Quantum free energy of scalar vibrations on the square lattice with two types of bond at T = 1/10

The infinite square lattice has sites A and B in each cell (r₁,r₂). With a bare letter meaning cell 0, the bonds of type 1 are the translates of A–B, A–B(−1,0) and A–B(0,−1); those of type 2 are the translates of A–B(−1,−1). Each site has one displacement u, with mass 4 on A and 1 on B and a pinning energy (1/2)u². Bonds have energy ½κ(u − u′)², with κ = 2 on type 1 and 1 on type 2. With ħ and Boltzmann's constant 1, bound W, the excess of the quantum over the classical free energy per mode.

Bounds are rounded outwards (lower ones down, upper ones up), and the gaps between them come from the printed numbers. The factor by which the site weights grow is rounded up to a multiple of 1/2.

W is the mean of g = T ln(sinh y/y), y = 5√x, over the eigenvalues x = ω² of D, the matrix of force constants with each row divided by the mass of its site. As a sum of T ln(1 + x/ν²) over Matsubara frequencies ν, g(x) has derivatives of alternating sign. The absolute entries of D map the site weights (1, 4) to (9, 39), at most 10 times as much, so x ≤ 10, and pinning gives x ≥ 1/4.

Site A has three springs of 2 to mass 1 and one spring of 1 to mass 1, so Dᵢᵢ = 2 and (D²)ᵢᵢ = 2² + 3×1 + 1/4 = 29/4.
Site B has three springs of 2 to mass 4 and one spring of 1 to mass 4, so Dᵢᵢ = 8 and (D²)ᵢᵢ = 8² + 3×1 + 1/4 = 269/4.

For k = 0, 1, …, the moments mₖ = ⟨xᵏ⟩ begin 1, 5, 149/4, 1235/4, 41985/16, 359625/16, 12374789/64, 106842615/64. The means of (10 − x)xᵏ begin 5, 51/4, 255/4, 7415/16, 60225/16, 2010211/64. Those of (x − 1/4)xᵏ begin 19/4, 36, 4791/16, 20375/8, 1396515/64, 3003791/16, and with both factors 23/2, 969/16, 895/2, 233485/64.

A Gauss, Radau or Lobatto rule replaces the spectrum by a few weighted nodes with the same moments up to order K, fixing none, one or both ends of x's range as nodes. The others are the roots of a polynomial that is orthogonal under the weight which vanishes at those ends. The rule integrates a Hermite interpolant of g, whose remainder has one sign, so rules with a node at 1/4 give lower bounds and the others upper bounds.
K = 1: Lobatto gives (20/39) g(1/4) + (19/39) g(10) ≈ 0.045 + 0.602, so W ≥ 0.647.
   Gauss gives g(5), so W ≤ 0.808.
K = 2: Radau gives (196/557) g(1/4) + (361/557) g(144/19) ≈ 0.031 + 0.677, so W ≥ 0.708.
   Radau gives (100/149) g(51/20) + (49/149) g(10) ≈ 0.3499 + 0.4064, so W ≤ 0.757.
K = 3: Lobatto gives 0.2777 g(1/4) + 0.4843 g(969/184) + 0.2380 g(10) ≈ 0.0245 + 0.4040 + 0.2941, so W ≥ 0.722.
   Gauss, from the roots of 4x² − 40x + 51, gives (1/2) g(3/2) + (1/2) g(17/2) ≈ 0.1809 + 0.5602, so W ≤ 0.742.
K = 4: Radau, from the roots of 32340x² − 337384x + 518319, gives 0.082717 g(1/4) + 0.4295 g(1.872) + 0.48774 g(8.560) ≈ 0.0073 + 0.1815 + 0.5488, so W ≥ 0.7376.
   Radau, from the roots of 9996x² − 96280x + 118065, gives 0.48834 g(1.4422) + 0.45344 g(8.1896) + 0.058218 g(10) ≈ 0.17184 + 0.49673 + 0.07194, so W ≤ 0.7406.
K = 5: Lobatto, from the roots of 1513916x² − 15209080x + 21184565, gives 0.05000 g(1/4) + 0.4506 g(1.671) + 0.4672 g(8.375) + 0.03216 g(10) ≈ 0.0044 + 0.1759 + 0.5188 + 0.0397, so W ≥ 0.7388.
   Gauss, from the roots of 196x³ − 2940x² + 12115x − 11575, gives 0.4644 g((70 − √2585)/14) + (184/2585) g(5) + 0.4644 g((70 + √2585)/14) ≈ 0.1574 + 0.0575 + 0.5252, so W ≤ 0.7401.

Gaps are relative to the last row's midpoint, W ≈ 0.739, and some odd K are skipped.
K | W ≥ | W ≤ | gap/W
6 | 0.73912 | 0.73971 | 0.080%
7 | 0.73922 | 0.73951 | 0.039%
8 | 0.739428 | 0.739499 | 0.0096%
10 | 0.739463 | 0.739482 | 0.0026%
12 | 0.7394724 | 0.7394750 | 0.00035%
14 | 0.73947366 | 0.73947437 | 9.6×10⁻⁵%
These rules and 20 exact moments took 0.07 s. The Wigner–Kirkwood series begins 25/12 − 3725/288 + 771875/4536 − 4859375/1792 ≈ −2552, with growing terms. At K = 8, knowing only x ≤ 20 gives W ≤ 0.739505, and having no ceiling W ≤ 0.739510, which multiply the gap by 1.1 and 1.2. A floor of 0 in place of 1/4 gives W ≥ 0.739389, which multiplies it by 1.5.

The derivatives of √x and ln x alternate too, so the K = 14 rules put the zero-point energy per mode at 1.0321520 ≤ ⟨ω⟩/2 ≤ 1.0321587. Applied to T ln(2 sinh y), which includes the classical T ln(ω/T), they give the whole free energy per mode, 1.0321475 ≤ f ≤ 1.0321551.